The saturation field of a Heisenberg magnet on an infinite decorated chain of three sites per cell

Site i has spin sᵢ and spin vector Sᵢ (ħ = 1). H is the sum of h over all shifts of the site numbers by multiples of 3. When −BΣᵢ Sᵢᶻ is added, the fully polarized state is a ground state exactly when B ≥ B*. Enclose B* for
  (a) h = 3S₁·S₃ + S₂·S₃ + 3S₂·S₅ + S₂·S₆ + 3S₃·S₄ + S₃·S₅, with spin 1/2 on sites 1 and 2; 3/2 on site 3
  (b) h = 2S₁·S₃ + S₂·S₃ + 2S₂·S₅ + 2S₂·S₆ + 2S₃·S₄ + 2S₃·S₅, with all spins 1
  (c) h = 2S₁·S₃ + S₂·S₃ + 2S₂·S₅ + 3S₂·S₆ + 3S₃·S₄ + 2S₃·S₅, with spin 1/2 on sites 1 and 3; 3/2 on site 2
  (d) h = S₁·S₃ + 3S₂·S₃ + 4S₂·S₅ + 4S₂·S₆ + S₃·S₄ + S₃·S₅, with all spins 3/2

Bounds are rounded outwards (lower ones down, upper ones up). Percentages come from the rounded numbers as printed.

(a) Put nᵢ = sᵢ − Sᵢᶻ ≥ 0 and let J be the couplings. Counted from the polarized state, the energy is Σ Jnᵢnⱼ + Σ (B − Σⱼ Jsⱼ)nᵢ plus the transverse exchange. With |A|² = A†A, that exchange is the cross part of W/2, where
  W = (1/4)|4S₁⁺ + 3S₃⁺|² + (21/13)|S₃⁺ + S₄⁺|² + (3/26)|3S₃⁺ + 4S₄⁺|² + (1/4)|S₃⁺ + 4S₅⁺|² + (1/3)|3S₂⁺ + 3S₅⁺ + S₆⁺|² + translates.
The rest of W is Σ κᵢSᵢ⁻Sᵢ⁺, and Sᵢ⁻Sᵢ⁺ = nᵢ(2sᵢ + 1 − nᵢ) ≤ 2sᵢnᵢ. Both W and Σ Jnᵢnⱼ are nonnegative and can be dropped. So no number of flips lowers the energy once B ≥ Σⱼ Jsⱼ + κᵢsᵢ at every site:
site | Σⱼ Jsⱼ | κᵢ | field
1 | 9 | 4 + 21/13 + 24/13 = 97/13 | 331/26
2 | 15/2 | 4 + 3 + 3 = 10 | 25/2
3 | 9/2 | 9/4 + 21/13 + 27/26 + 1/4 + 1/3 = 214/39 | 331/26
So B* ≤ 331/26.

One magnon, made by Σ uᵢSᵢ⁻, lowers the energy if B < Σ Jsᵢsⱼ(uᵢ − uⱼ)²/Σ sᵢuᵢ². With u = (5, 1, −2) in every cell,
  B* ≥ [(9/2)·7² + (9/4)·3²]/[(1/2)·5² + (1/2)·1² + (3/2)·2²] = 963/76 ≥ 12.6710.

Hence 12.6710 ≤ B* ≤ 12.7308, a gap of 0.47% of the lower bound.

(b) Now
  W = (2/3)|3S₁⁺ + S₃⁺|² + |S₂⁺ + S₅⁺|² + (1/6)|2S₂⁺ + 3S₆⁺|² + (1/2)|S₃⁺ + 2S₄⁺|² + (1/3)|S₃⁺ + 3S₄⁺|² + (2/9)|S₂⁺ + 3S₃⁺ + 3S₅⁺|² + (1/9)|3S₂⁺ + S₅⁺ + 3S₆⁺|² + translates.
It is enough that B reach these fields:
site | Σⱼ Jsⱼ | κᵢ | field
1 | 4 | 6 + 2 + 3 = 11 | 15
2 | 9 | 1 + 1 + 2/3 + 2/9 + 2 + 1 + 1/9 = 6 | 15
3 | 9 | 2/3 + 3/2 + 1/2 + 1/3 + 2 + 1 = 6 | 15
So B* ≤ 15.

With u = (0, 2, 1), changing sign from cell to cell,
  B* ≥ [5·1² + 2·4² + 4·3²]/[2² + 1²] = 73/5 = 14.6.

Hence 14.6 ≤ B* ≤ 15, a gap of 2.7% of the lower bound.

(c) Now
  W = (1/2)|4S₁⁺ + S₃⁺|² + |S₂⁺ + S₅⁺|² + (1/2)|S₂⁺ + 2S₆⁺|² + (2/3)|S₂⁺ + 3S₆⁺|² + (3/4)|S₃⁺ + 4S₄⁺|² + (1/4)|2S₃⁺ + S₅⁺|² + (1/6)|2S₂⁺ + 3S₃⁺ + 3S₅⁺|² + translates.
It is enough that B reach these fields:
site | Σⱼ Jsⱼ | κᵢ | field
1 | 5/2 | 8 + 12 = 20 | 25/2
2 | 9 | 1 + 1 + 1/2 + 2/3 + 1/4 + 2/3 + 3/2 = 67/12 | 139/8
3 | 23/2 | 1/2 + 2 + 6 + 3/4 + 1 + 3/2 = 47/4 | 139/8
So B* ≤ 139/8.

With u = (0, 1, 1), changing sign from cell to cell,
  B* ≥ [(5/4)·1² + (33/4)·2²]/[2·1²] = 137/8 = 17.125.

Hence 17.125 ≤ B* ≤ 17.375, a gap of 1.5% of the lower bound.

(d) Now
  W = |S₁⁺ + S₃⁺|² + |S₂⁺ + S₅⁺|² + (1/2)|S₂⁺ + 4S₆⁺|² + |S₃⁺ + S₄⁺|² + |S₂⁺ + S₃⁺ + S₅⁺|² + 2|S₂⁺ + S₅⁺ + S₆⁺|² + translates.
It is enough that B reach these fields:
site | Σⱼ Jsⱼ | κᵢ | field
1 | 3 | 1 + 1 = 2 | 6
2 | 24 | 1 + 1 + 1/2 + 1 + 1 + 2 + 2 = 17/2 | 147/4
3 | 15 | 1 + 8 + 1 + 1 + 2 = 13 | 69/2
So B* ≤ 147/4.

With u = (0, 7, 1), changing sign from cell to cell,
  B* ≥ [(9/2)·1² + (27/4)·6² + 9·14² + (45/4)·8²]/[(3/2)·7² + (3/2)·1²] = 36.42.

Hence 36.42 ≤ B* ≤ 36.75, a gap of 0.91% of the lower bound.